A lower bound from overlapping impurity models for a 12-site piece of the triangular lattice in the Hubbard model

The sites, with one orbital each, lie on a triangular grid:

   1
 2   3       4   5
       6   7       8
         9  10  11
          12

The 16 nearest-neighbour bonds are 1–2–3, 4–5, 6–7, 9–10–11, 1–3, 3–6, 4–7, 5–8, 6–9, 7–9, 7–10, 8–11, 9–12 and 10–12. The Hamiltonian is H = −t Σ hᵢⱼ + U Σ nᵢ↑nᵢ↓, where hᵢⱼ = Σσ (c†ᵢσ cⱼσ + h.c.) hops along a bond. Here t = −1 and U = 2, so energies are in units of |t|.

We bound E₀, the lowest energy of this finite lattice model with eight electrons, by writing H as small impurity models plus free electrons.

Bounds are rounded outwards (lower ones down, upper ones up). Gaps and their percentages come from the printed numbers.

The one-electron levels are −2.240, −1.760, −1.422, −1.254, −1, −0.813, 0.036, 0.384, 1.185, 1.591, 2.128 and 3.165, so eight free electrons close a shell below a gap of 0.254. The best determinant found, with Sᶻ = 1, gives −10.786 and a Lanczos vector of spin 1 over 245,025 determinants gives E₀ ≤ −11.225. The difference, 0.439, serves as the correlation energy.

Let P be the spin-summed density matrix of free electrons at a temperature τ. For τ = 1, the best of seven tried for single sites, the chemical potential is −1.14 and the occupations, each rounded from its full value, are 1.50, 1.30, 1.14, 1.06, 0.93, 0.84, 0.47, 0.36, 0.18, 0.12, 0.07 and 0.03. In P, site i is tied to just one other orbital, its bath fᵢ ∝ Σ Pᵢⱼcⱼ over j ≠ i. Since 2n↑n↓ = (n − 1)² + (n − 1), we take from H, for each site, the two-orbital piece (nᵢ − 1)² − vΣσ(c†ᵢσfᵢσ + h.c.) + a(nᵢ − 1) + b(Σσ f†ᵢσfᵢσ − 1), with fᵢ normalized. What remains has no interaction, and the lowest energies of all the parts add up to a lower bound, although the fᵢ overlap. A piece's lowest energy is taken over all electron numbers. Below, fᵢ is row i of 100P, rounded and without its smallest entries, for the first of the equivalent sites; v, a and b are tuned; and the slack is the piece's mean in the symmetry-averaged trial state less its bound.

sites | fᵢ ∝ | v | a | b | energy ≥ | slack
1, 2 | −29c₂ − 28c₃ + 7c₆ | 0.18 | 1.01 | 0.09 | −0.2355 | 0.022
3 | −34c₆ − 28c₁ − 28c₂ + 5c₇ + 5c₉ | 0.82 | 1.29 | 0.61 | −1.2889 | 0.037
4 | −34c₅ − 34c₇ + 6c₆ + 6c₈ + 6c₉ + 4c₁₀ + 2c₁₁ | 0.55 | 1.29 | 0.35 | −0.8709 | 0.057
5 | −34c₄ − 34c₈ + 6c₁₁ + 5c₇ + 2c₁₀ − 2c₁₂ | 0.65 | 1.37 | 0.42 | −1.0500 | 0.052
6 | −34c₃ − 28c₉ − 27c₇ + 11c₁₀ + 7c₁ + 7c₂ + 7c₁₂ + 6c₄ | 0.68 | 1.18 | 0.49 | −1.0325 | 0.042
7 | −34c₄ − 27c₆ − 27c₁₀ − 23c₉ + 12c₁₂ + 5c₃ + 5c₅ + 4c₁₁ + 2c₈ | 0.78 | 1.14 | 0.6 | −1.1858 | 0.070
8 | −34c₅ − 34c₁₁ + 6c₄ + 5c₁₀ + 2c₇ | 0.61 | 1.3 | 0.4 | −0.9621 | 0.062
9 | −29c₁₂ − 28c₆ − 23c₇ − 22c₁₀ + 6c₄ + 6c₁₁ + 5c₃ | 0.91 | 1.22 | 0.74 | −1.4265 | 0.048
10 | −34c₁₁ − 28c₁₂ − 27c₇ − 22c₉ + 11c₆ + 5c₈ + 4c₄ + 2c₅ | 0.71 | 1.12 | 0.53 | −1.0641 | 0.075
11 | −34c₈ − 34c₁₀ + 6c₅ + 6c₉ + 6c₁₂ + 4c₇ + 2c₄ | 0.62 | 1.33 | 0.4 | −0.9892 | 0.066
12 | −29c₉ − 28c₁₀ + 12c₇ + 7c₆ + 6c₁₁ − 2c₅ | 0.52 | 1.31 | 0.32 | −0.8351 | 0.044

The 12 pieces add up to at least −11.1761. H's one-body matrix less theirs has eigenvalues e = −2.523, −2.048, −1.816, −1.801, −1.800, −1.797, −1.777, −1.697, −1.608, −1.513, −0.894 and −0.336, and the remainder is Σ e(n − 1) over those orbitals, plus (U/2)(8 − 12) = −4. With 8 electrons Σ e(n − 1) is at least 3.233, so E₀ ≥ −4 + 3.233 − 11.1761 = −11.9431. The 12 pieces' slacks add up to 0.597, which is 83% of the 0.7181 between this and the upper bound. The pieces take so much hopping that the gap at the Fermi level shrinks from 0.254 to almost nothing in the remainder.

With P unrounded, τ sets how far the baths reach. A piece can also be a bond with its baths (orthogonalized to it and each other), any one-body terms and tuned shares of U. Each bound is found and verified in about 0.2 s for sites and 1.2 s for bonds, and gaps are shares of the correlation energy.

τ | neighbours' share of Σ Pᵢⱼ², i ≠ j | E₀ ≥ from 12 sites | gap | E₀ ≥ from 16 bonds | gap
0.1 | 72% | −12.170 | 215% | −11.726 | 114%
0.2 | 77% | −12.076 | 194% | −11.732 | 115%
0.3 | 81% | −11.996 | 176% | −11.724 | 114%
0.5 | 87% | −11.925 | 159% | −11.687 | 105%
0.7 | 91% | −11.907 | 155% | −11.679 | 103%
1 | 95% | −11.902 | 154% | −11.699 | 108%
2 | 99% | −11.939 | 163% | −11.759 | 122%

Without baths, the bounds and gaps are −13.351 (484%) for sites, −12.727 (342%) for bonds, −12.361 (259%) for triples and −12.015 (180%) for connected sets of four. At best, −11.679 ≤ E₀ ≤ −11.225. At other U, the best of those temperatures give:

U | best determinant | E₀ ≤ | τ | E₀ ≥ from sites | gap | τ | E₀ ≥ from bonds | gap
0.5 | −12.5705 | −12.6074 | 0.1 | −12.7558 | 402% | 0.1 | −12.6798 | 196%
1 | −11.909 | −12.032 | 0.1 | −12.411 | 308% | 0.1 | −12.230 | 161%
4 | −9.185 | −10.176 | 1 | −11.295 | 113% | 1 | −10.970 | 80%
8 | −8.145 | −9.213 | 2 | −10.870 | 155% | 1 | −10.331 | 105%